24 free fermions in a polyomino of 15 squares

· A · · ·
· B C D ·
E F G H I
J K L M ·
N · O · ·

A to O are unit squares. Spinless fermions fill the lowest 24 levels λₙ of the continuum −∇² in their union, which has hard walls. Bound each level and the total energy. Which level is sin πx sin πy?

Bounds are rounded outwards (lower ones down, upper ones up). Gaps and percentages come from the printed bounds.

With area 15, the Li–Yau bound on the sum is 2π×24²/15 ≥ 241.2. Cutting the region into rectangles, and freeing each side that isn't entirely wall, lowers every level. A rectangle's levels are π² times the sum of (half-waves/length)² along x and y:

piece | size | hard on | levels/π²
AB | 1×2 | left, top | (1/2)² + (1/4)² = 5/16; (1/2)² + (3/4)² = 13/16; (1/2)² + (5/4)² = 29/16; too high: (3/2)² + (1/4)² = 37/16
CD | 2×1 | right, top | (1/4)² + (1/2)² = 5/16; (3/4)² + (1/2)² = 13/16; (5/4)² + (1/2)² = 29/16; too high: (1/4)² + (3/2)² = 37/16
EFGHJKLM | 4×2 | left | (1/8)² + 0 = 1/64; (3/8)² + 0 = 9/64; (1/8)² + (1/2)² = 17/64; (3/8)² + (1/2)² = 25/64; (5/8)² + 0 = 25/64; (5/8)² + (1/2)² = 41/64; (7/8)² + 0 = 49/64; (1/8)² + 1 = 65/64; (7/8)² + (1/2)² = 65/64; (3/8)² + 1 = 73/64; (9/8)² + 0 = 81/64; (5/8)² + 1 = 89/64; (9/8)² + (1/2)² = 97/64; (7/8)² + 1 = 113/64; (11/8)² + 0 = 121/64; too high: (11/8)² + (1/2)² = 137/64
I | 1×1 | right, bottom, top | (1/2)² + 1 = 5/4; too high: (3/2)² + 1 = 13/4
N, O | 1×1 | left, right, bottom | 1 + (1/2)² = 5/4; too high: 1 + (3/2)² = 13/4

Hard partitions raise every level:

piece | size | levels/π²
A, I, O | 1×1 | 1 + 1 = 2; too high: 1 + 2² = 5
BCDFGHKLM | 3×3 | (1/3)² + (1/3)² = 2/9; (1/3)² + (2/3)² = 5/9; (2/3)² + (1/3)² = 5/9; (2/3)² + (2/3)² = 8/9; (1/3)² + 1 = 10/9; 1 + (1/3)² = 10/9; (2/3)² + 1 = 13/9; 1 + (2/3)² = 13/9; (1/3)² + (4/3)² = 17/9; (4/3)² + (1/3)² = 17/9; 1 + 1 = 2; (2/3)² + (4/3)² = 20/9; (4/3)² + (2/3)² = 20/9; 1 + (4/3)² = 25/9; (4/3)² + 1 = 25/9; (1/3)² + (5/3)² = 26/9; (5/3)² + (1/3)² = 26/9; too high: (2/3)² + (5/3)² = 29/9
EJN | 1×3 | 1 + (1/3)² = 10/9; 1 + (2/3)² = 13/9; 1 + 1 = 2; 1 + (4/3)² = 25/9; too high: 1 + (5/3)² = 34/9

Crouzeix–Raviart levels μₙ on triangles of diameter at most h give 1/λₙ ≤ 1/μₙ + (0.1893h)² (Liu). This proves λ₂₇ ≥ 30.5, which lets the Lehmann–Goerisch method turn 26 piecewise polynomial Ritz functions into lower bounds. Level by level, there are four lower bounds and two upper ones:

n | ≥ cut | ≥ enclosing 5×5 box | ≥ Liu | ≥ Lehmann | ≤ Ritz | ≤ partitioned
1 | 0.15 | 0.78 | 1.78 | 1.79764 | 1.79765 | 2.20
2 | 1.38 | 1.97 | 3.83 | 3.85268 | 3.85269 | 5.49
3 | 2.62 | 1.97 | 4.87 | 4.90208 | 4.90210 | 5.49
4 | 3.08 | 3.15 | 6.14 | 6.18384 | 6.18386 | 8.78
5 | 3.08 | 3.94 | 8.23 | 8.28674 | 8.28676 | 10.97
6 | 3.85 | 3.94 | 8.92 | 9.00720 | 9.00723 | 10.97
7 | 3.85 | 5.13 | 9.80 | 9.87722 | 9.87725 | 10.97
8 | 6.32 | 5.13 | 10.68 | 10.77771 | 10.77775 | 14.26
9 | 7.55 | 6.71 | 12.42 | 12.52877 | 12.52881 | 14.26
10 | 8.01 | 6.71 | 12.64 | 12.71840 | 12.71843 | 14.26
11 | 8.01 | 7.10 | 13.36 | 13.45868 | 13.45871 | 18.65
12 | 10.02 | 7.89 | 14.65 | 14.75947 | 14.75950 | 18.65
13 | 10.02 | 7.89 | 15.75 | 15.85676 | 15.85679 | 19.74
14 | 11.25 | 9.86 | 16.25 | 16.36745 | 16.36748 | 19.74
15 | 12.33 | 9.86 | 17.55 | 17.69859 | 17.69862 | 19.74
16 | 12.33 | 10.26 | 18.59 | 18.75864 | 18.75867 | 19.74
17 | 12.33 | 10.26 | 19.60 | 19.73920 | 19.73921 | 19.74
18 | 12.49 | 11.44 | 19.93 | 20.16197 | 20.16208 | 21.94
19 | 13.72 | 11.44 | 20.91 | 21.10400 | 21.10405 | 21.94
20 | 14.95 | 12.63 | 23.14 | 23.42691 | 23.42706 | 27.42
21 | 17.42 | 13.42 | 23.43 | 23.69780 | 23.69801 | 27.42
22 | 17.88 | 13.42 | 24.47 | 24.72428 | 24.72460 | 27.42
23 | 17.88 | 14.60 | 24.75 | 25.03973 | 25.04000 | 28.52
24 | 18.65 | 14.60 | 26.75 | 27.06888 | 27.06950 | 28.52

Below, bracketing sums the cut and partitioned columns, and the finer Liu row and the last row sum theirs. The other rows are separate runs. Rows with a polynomial degree use Lehmann–Goerisch and Ritz, on meshes that are plain or graded towards the re-entrant corners. Liu's totals are compared with the last upper bound.

method | size | total ≥ | total ≤ | gap/upper | time
bracketing | 6 and 5 pieces | 229 | 417 | 45% | –
Liu, h = 0.35 | 676 edges | 320.6 | – | 11% | 0.1 s
Liu, h = 0.088 | 11344 edges | 358.4 | – | 0.94% | 1.7 s
degree 2 | 197 functions | no bound, as Ritz value 26 is 30.71 | 376.7 | – | 10 ms
degree 3 | 475 functions | 358.0 | 362.9 | 1.4% | 40 ms
degree 3, graded | 1189 functions | 360.5 | 362.2 | 0.47% | 0.1 s
degree 5, graded | 5451 functions | 361.7946 | 361.7969 | 0.00064% | 0.5 s

The function sin πx sin πy vanishes on every grid line, so 2π² = 19.739… is an exact level. Only the enclosure of λ₁₇ contains it, so it is that level, and simple. It has 15 nodal domains, where Courant's theorem allows 17.